Ground-state phase diagram of the lattice gas on the chain

The infinite chain has a site at every integer x, and R is the distance between two sites. Each site has an occupation n = 0 or 1, and H = Σ V nᵢnⱼ + Σ W nᵢnⱼnₖ − Σ μ nᵢ, counting each pair once, with couplings labelled by symmetry class. W acts on every image of the straight row 0, 1, 3 (2 per site).

class | R² | example | pairs per site
1 | 1 | 0 to 1 | 1
3 | 9 | 0 to 3 | 1

Bound the ground-state energy per site, E₀, for all real V₁, V₃, W and μ.

With spatial averages θ = ⟨n⟩, P = ⟨nᵢnⱼ⟩ and T = ⟨nᵢnⱼnₖ⟩, the energy per site is E = −μθ + V₁P₁ + V₃P₃ + 2WT. An inequality that holds in every state of a small cluster can be averaged over all the cluster's symmetry images. That makes it a linear constraint on these moments in any configuration, periodic or not. Below, a, b, c, … are the values on a cluster's sites, in order, and brackets give the classes of their pairs.

On the pair a at 0, b at 3 [in class 3], L₁ = ⟨(1−a)(1−b)⟩ = 1 − 2θ + P₃ ≥ 0.
On the pair 0, 1 [in class 1], L₂ = ⟨(1−a)(1−b)⟩ = 1 − 2θ + P₁ ≥ 0.
On the straight row a at 0, b at 1, c at 3 [ac in class 3; abc in T], L₃ = ⟨ac(1−b)⟩ = P₃ − T ≥ 0.
On the straight row 0, 1, 3 [ab in class 1; abc in T], L₄ = ⟨ab(1−c)⟩ = P₁ − T ≥ 0.
On the straight row 0, 1, 3 [ab in class 1; ac in 3; abc in T], L₅ = ⟨a(1−b)(1−c)⟩ = θ − P₁ − P₃ + T ≥ 0.
On the straight row a at −1, b at 0, c at 1, d at 2, add these lines, whose means follow the arrows:
  2(b + c) → 4θ
  −2(ab + bc + cd) → −6P₁
  abd + acd → 2T
Over 2⁴ states the least sum is 0, so L₆ = 2θ − 3P₁ + T ≥ 0.
On the straight row a at −1, b at 0, c at 1, d at 2 [bc in 1; ad in 3; abd, acd in T], L₇ = ⟨abcd + a(1−b)(1−c)(1−d) + (1−a)(1−b)(1−c)⟩ = 1 − 2θ + P₁ − P₃ + 2T ≥ 0.

These, with the obvious T ≥ 0, enclose a polytope with 8 vertices. As E is linear, its least value at a vertex bounds E₀ from below.

vertex | k with Lₖ = 0 | θ | P₁ | P₃ | T | E
I | 1, 2, 3, 4, 5, 6 | 1 | 1 | 1 | 1 | V₁ + V₃ + 2W − μ
II | 3, 4, 5, 6 | 0 | 0 | 0 | 0 | 0
III | 1, 2, 3, 4, 7 | 1/2 | 0 | 0 | 0 | −μ/2
IV | 2, 4, 5, 7 | 2/3 | 1/3 | 2/3 | 1/3 | (V₁ + 2V₃ + 2W − 2μ)/3
V | 4, 5, 7 | 1/3 | 0 | 1/3 | 0 | (V₃ − μ)/3
VI | 1, 2, 5, 7 | 3/4 | 1/2 | 1/2 | 1/4 | (2V₁ + 2V₃ + 2W − 3μ)/4
VII | 1, 5, 6, 7 | 3/5 | 2/5 | 1/5 | 0 | (2V₁ + V₃ − 3μ)/5
VIII | 1, 3, 6 | 1/2 | 1/3 | 0 | 0 | (2V₁ − 3μ)/6

Periodic structures realize these:
I: the full lattice.
II: the empty lattice.
III: particles only where x ≡ 0 mod 2 (2-site cell).
IV: vacancies only where x ≡ 0 mod 3 (3-site cell).
V: particles only where x ≡ 0 mod 3 (3-site cell).
VI: vacancies only where x ≡ 0 mod 4 (4-site cell).
VII: vacancies only where x ≡ 0, 1 mod 5 (5-site cell).
VIII: particles only where x ≡ 0, 1, 2 mod 6 (6-site cell).

As all 8 are realized, the bound is always exact. A realized vertex is a ground state wherever no adjacent vertex (in brackets) is lower, for example:
VI: 2V₁ + 2V₃ + 6W ≥ μ (I), μ ≥ 2V₁ + 2V₃ + 2W (III), 2V₃ + 2W + μ ≥ 2V₁ (IV), 3μ ≥ 2V₁ + 6V₃ + 10W (VII).
VII: 3V₁ + 4V₃ + 10W ≥ 2μ (I), 3μ ≥ 2V₁ + V₃ (II), μ ≥ 4V₁ + 2V₃ (III), V₃ + 2μ ≥ 3V₁ (V), 2V₁ + 6V₃ + 10W ≥ 3μ (VI), 3μ ≥ 2V₁ + 6V₃ (VIII).
VIII: 4V₁ + 6V₃ + 12W ≥ 3μ (I), 3μ ≥ 2V₁ (II), V₁ ≤ 0 (III), 2V₁ + 6V₃ ≥ 3μ (VII).

The last table starts from the box in which each moment has its own range, and admits the Lₖ by cluster size. It counts the region's vertices and those that a structure realizes. The searches whose results were kept took 0.03 s, with candidate clusters and inequalities already listed.

inequalities | vertices | realized | relative volume
none | 16 | 2 | 184
up to 2 sites | 16 | 3 | 123
up to 3 sites | 6 | 3 | 1.28
up to 4 sites | 8 | 8 | 1.00